The lowest band of a two-dimensional electron in a reversing magnetic field

H = −∂²/∂x² + (−i∂/∂y − A(x))² + V(x) acts in the continuum plane. The field B = A′ is 2 for x < 0, −1 for 0 < x < 1 and 1 for x > 1, and A(0) = 0. V is 0.5 for 0 < x < 1, and otherwise 0. Enclose E, the bottom of the spectrum.

Bounds are rounded outwards (lower ones down, upper ones up), and the least values of G and the parabolas' minima are rounded down. Gaps come from the printed numbers.

Here A = 2x, −x and x − 2 in turn. For ψ = e^(iky)f(x), the potential for f is (A − k)² + V, with lowest level E(k). The commutator of the two velocities gives H ≥ B + V ≥ −0.5. Keeping some kinetic energy, H ≥ −0.5775∂²/∂x² + 0.65B + V, a potential with steps 1.3, −0.15 and 0.65 whose spectrum starts above 0.568.

From above, take f = 21 + 8x − 4x² on −1.5 < x < 3.5, and 0 elsewhere.
x | ∫f² | ∫f′² | ∫Af² | ∫A²f²
−1.5 to 0 | 1359/5 | 312 | −4563/20 | 10287/35
0 to 1 | 8423/15 | 64/3 | −8891/30 | 21191/105
1 to 3.5 | 2500/3 | 1000/3 | −4375/24 | 23125/84
The best k is ⟨A⟩ ≈ −0.424085, with energy 0.4000 + 0.4626 − 0.1798 + 0.1685 (the last from V), so E ≤ 0.852.

At k = −0.4, for any continuous F, expanding ∫(f′ + Ff)² ≥ 0 bounds E(k) by the least of G = F′ − F² + (A + 0.4)² + V.
x | F | G | least
below −0.5 | −0.24 + 1.6x | 1.7024 + 2.368x + 1.44x² | 0.728
−0.5 to −0.25 | −0.34 + 1.4x | 1.4444 + 2.552x + 2.04x² | 0.678
−0.25 to 0 | −0.4 + 1.16x | 1.16 + 2.528x + 2.6544x² | 0.693
0 to 0.25 | −0.4 + 0.28x | 0.78 − 0.576x + 0.9216x² | 0.693
0.25 to 0.5 | −0.4 + 0.28x | 0.78 − 0.576x + 0.9216x² | 0.690
0.5 to 0.75 | −0.38 + 0.24x | 0.7556 − 0.6176x + 0.9424x² | 0.682
0.75 to 1 | −0.29 + 0.12x | 0.6959 − 0.7304x + 0.9856x² | 0.702
1 to 1.25 | −0.73 + 0.56x | 2.5871 − 2.3824x + 0.6864x² | 0.681
1.25 to 1.5 | −0.88 + 0.68x | 2.4656 − 2.0032x + 0.5376x² | 0.670
1.5 to 1.75 | −1 + 0.76x | 2.32 − 1.68x + 0.4224x² | 0.673
1.75 to 2 | −1.07 + 0.8x | 2.2151 − 1.488x + 0.36x² | 0.679
2 to 2.25 | −1.07 + 0.8x | 2.2151 − 1.488x + 0.36x² | 0.677
2.25 to 2.5 | −1.07 + 0.8x | 2.2151 − 1.488x + 0.36x² | 0.689
above 2.5 | −1.32 + 0.9x | 1.7176 − 0.824x + 0.19x² | 0.845
So E(−0.4) ≥ 0.670, against an uncertified estimate of 0.758.

Outside −5 ≤ k ≤ 4, |A − k| ≥ 4 for 0 ≤ x ≤ 1. Any zero of A − k then has 2.5 magnetic lengths of uniform field on each side. Cut out with Neumann ends, that oscillator starts above 0.98|B|, and the potential is higher everywhere else, so E(k) ≥ 0.98. In between, E(k) − k² is a minimum of functions linear in k, so it's concave and lies above its chords. Fine step potentials bound E(k) at each node:
k | E(k) ≥ | parabola below E back to the last node (rounded) | its minimum
−5 | 1.999 | – | –
−3.5 | 1.999 | k² + 8.5000k + 19.4990 | 1.436 at −4.25
−2 | 1.869 | k² + 5.4133k + 8.6957 | 1.369 at −2.71
−0.7 | 0.811 | k² + 1.8862k + 1.6413 | 0.751 at −0.94
−0.4 | 0.758 | k² + 0.9233k + 0.9673 | 0.754 at −0.46
−0.3 | 0.764 | k² + 0.7600k + 0.9020 | 0.757 at −0.38
0 | 0.831 | k² + 0.5233k + 0.8310 | 0.762 at −0.26
0.4 | 0.939 | k² − 0.1300k + 0.8310 | 0.826 at 0.07
1 | 0.994 | k² − 1.3083k + 1.3023 | 0.874 at 0.65
1.5 | 0.999 | k² − 2.4900k + 2.4840 | 0.933 at 1.25
2 | 0.999 | k² − 3.5000k + 3.9990 | 0.936 at 1.75
2.5 | 0.999 | k² − 4.5000k + 5.9990 | 0.936 at 2.25
3 | 0.999 | k² − 5.5000k + 8.4990 | 0.936 at 2.75
3.5 | 0.999 | k² − 6.5000k + 11.4990 | 0.936 at 3.25
4 | 0.999 | k² − 7.5000k + 14.9990 | 0.936 at 3.75
The weakest stretch, −2 to −0.7, gives E ≥ 0.751.

Finite elements at k = −0.407 give E ≤ 0.758067. Adding nodes where the bound is weakest, with each E(k) bounded to five places:
nodes | weakest k | lower | gap/max abs(B) | seconds
2 | −0.44 | −19 | 9.9 | 0.8
4 | 1.98 | −3.1 | 1.9 | 1
7 | 3.00 | −0.01 | 0.38 | 2
11 | −0.29 | 0.746 | 0.0060 | 3
16 | −0.46 | 0.7542 | 0.0019 | 5
19 | −0.41 | 0.757967 | 5.0e-5 | 6
With 19 nodes, the parabolas stay above the unrounded upper bound outside [−0.42, −0.38], so any minimizing k lies there.

At k = −0.407, ⟨x⟩ ≈ 1.11, ⟨(A − k)²⟩ ≈ 0.260 and E″ ≈ 1.1, and the regions hold 0.1214, 0.3198 and 0.5588 of the state (uncertified). The band dips at least 0.241 below the bulk Landau level 1.